Electron capture from Li²⁺ (n = 3) into Si¹³⁺ (n = 10)

An electron in ℝ³ has H = −½Δ − 14/r_A − 3/r_B in atomic units, with A and B fixed R apart. In ξ = (r_A+r_B)/R and η = (r_B−r_A)/R, the level 10mδ of SiLi¹⁶⁺ has axial angular momentum m = 2, no node in ξ and 7 nodes in η, and 11nδ has one more in η (the names are those of the united atom). How close do their energies E come for 15 ≤ R ≤ 25?

Bounds are rounded outwards (lower ones down, upper ones up). Percentages and the tables' bounds on the gap come from the printed numbers.

A's n = 10 parabolic state with n₁ = 0, n₂ = 7 has E ≈ −49/50 − 3/R − 45/(2R²) − 149.2/R³, and B's n = 3 state with n₂ = 0 has E ≈ −1/2 − 14/R + 56/R³. To order 1/R these uncertified curves meet at 11/(12/25) = 22.9, and with all their terms at 19.4. Their combinations have 7 + 0 = 7 or 8 nodes in η.

With E = −2p²/R², 2r_Ar_B(H−E) is the sum of X = −∂(ξ²−1)∂ + 4/(ξ²−1) + p²(ξ²−1) − 17Rξ on ξ > 1 and Y = −∂(1−η²)∂ + 4/(1−η²) + p²(1−η²) − 11Rη on |η| < 1. Both levels use X's lowest eigenvalue α, with Y's eighth or ninth β. Those never coincide, so 10mδ and 11nδ can't cross. As α + β grows with p and vanishes at a level, the level is above a trial energy exactly when α + β > 0 there. On Laguerre and Legendre series, X and Y are diagonal plus a sum of squares. Dropping the squares beyond a cut gives exact floors under α and β, and zeroing the coefficients beyond it gives ceilings.
At R = 19.6 and p = 15.3, 10mδ has α ≤ −276 and β ≤ 275, so α + β ≤ −1, and 11nδ has α ≥ −276.1 and β ≥ 276.5, so α + β ≥ 0.4. In Y, 234.1(1−η²) − 215.6η crests at η = −0.46 with the value 283.7, 9.7 above 10mδ's β ≈ 274.0, so the electron has to tunnel from B to A.

At 19.6, cuts at N Laguerre and L Legendre terms give:
N | L | 10mδ | 11nδ | apart by at least | time
2 | 14 | [−3.13, −1.18] | [−2.77, −1.07] | overlap | 9 ms
2 | 16 | [−2.20, −1.21] | [−1.88, −1.12] | overlap | 10 ms
3 | 18 | [−1.80, −1.22] | [−1.46, −1.17] | overlap | 10 ms
3 | 20 | [−1.272, −1.222] | [−1.223, −1.204] | overlap | 10 ms
3 | 23 | [−1.2347, −1.2286] | [−1.2193, −1.2144] | 0.0093 | 10 ms
4 | 26 | [−1.2295, −1.2293] | [−1.2150, −1.2149] | 0.0143 | 10 ms

From 15 to 25 the two trade places. The last column has each one's probability (uncertified) of being on B's side of the crest in Y's potential.
R | 10mδ | 11nδ | gap ≤ | on B
15 | [−1.45, −1.44] | [−1.33, −1.32] | 0.13 | 0.79, 0.25
18 | [−1.291, −1.290] | [−1.255, −1.254] | 0.037 | 0.77, 0.24
19 | [−1.250, −1.249] | [−1.231, −1.230] | 0.020 | 0.60, 0.40
19.6 | [−1.22936, −1.22935] | [−1.21492, −1.21491] | 0.0145 | 0.28, 0.71
20 | [−1.220, −1.219] | [−1.203, −1.202] | 0.018 | 0.11, 0.87
21 | [−1.200, −1.199] | [−1.170, −1.169] | 0.031 | 0.01, 0.98
25 | [−1.150, −1.149] | [−1.061, −1.060] | 0.090 | <0.01, >0.99

A table says nothing between its rows, but the product RE falls as R grows, by the virial theorem. So on a stretch [x, y] the gap is at least (y × 11nδ's floor at y − x × 10mδ's ceiling at x)/y. For instance,
on [23.3, 25], (23.3×1.167 − 25×1.061)/25 ≥ 0.0266;
on [22.2, 23.3], (22.2×1.181 − 23.3×1.103)/23.3 ≥ 0.0222;
on [21.42, 22.2], (21.42×1.192 − 22.2×1.133)/22.2 ≥ 0.0171;
on [19.7, 19.81], (19.7×1.2265 − 19.81×1.2086)/19.81 ≥ 0.0110;
on [19.6, 19.7], (19.6×1.2293 − 19.7×1.212)/19.7 ≥ 0.0110;
on [19.5, 19.6], (19.5×1.2322 − 19.6×1.215)/19.6 ≥ 0.0109;
on [19.4, 19.5], (19.4×1.2354 − 19.5×1.2179)/19.5 ≥ 0.0111;
on [15.5, 16.86], (15.5×1.417 − 16.86×1.284)/16.86 ≥ 0.0186;
on [15, 15.5], (15×1.445 − 15.5×1.318)/15.5 ≥ 0.0803.
22 stretches prove a gap of at least 0.0100, 36 stretches (0.7 s) prove 0.0130, and 84 stretches (1.7 s) prove 0.0142. So the least gap is in [0.0142, 0.0145], which fixes it to 2.1%; its top end is 2.9% of Li²⁺'s n = 3 binding energy.

The slopes of the two series differ by 11/R² − 45/R³ − 616/R⁴ = 0.0185 at R = 19.6. With that, Landau–Zener theory (no bound) gives even odds of capture in one passage at the radial speed π(0.0145)²/(2 ln 2 × 0.0185) = 0.026.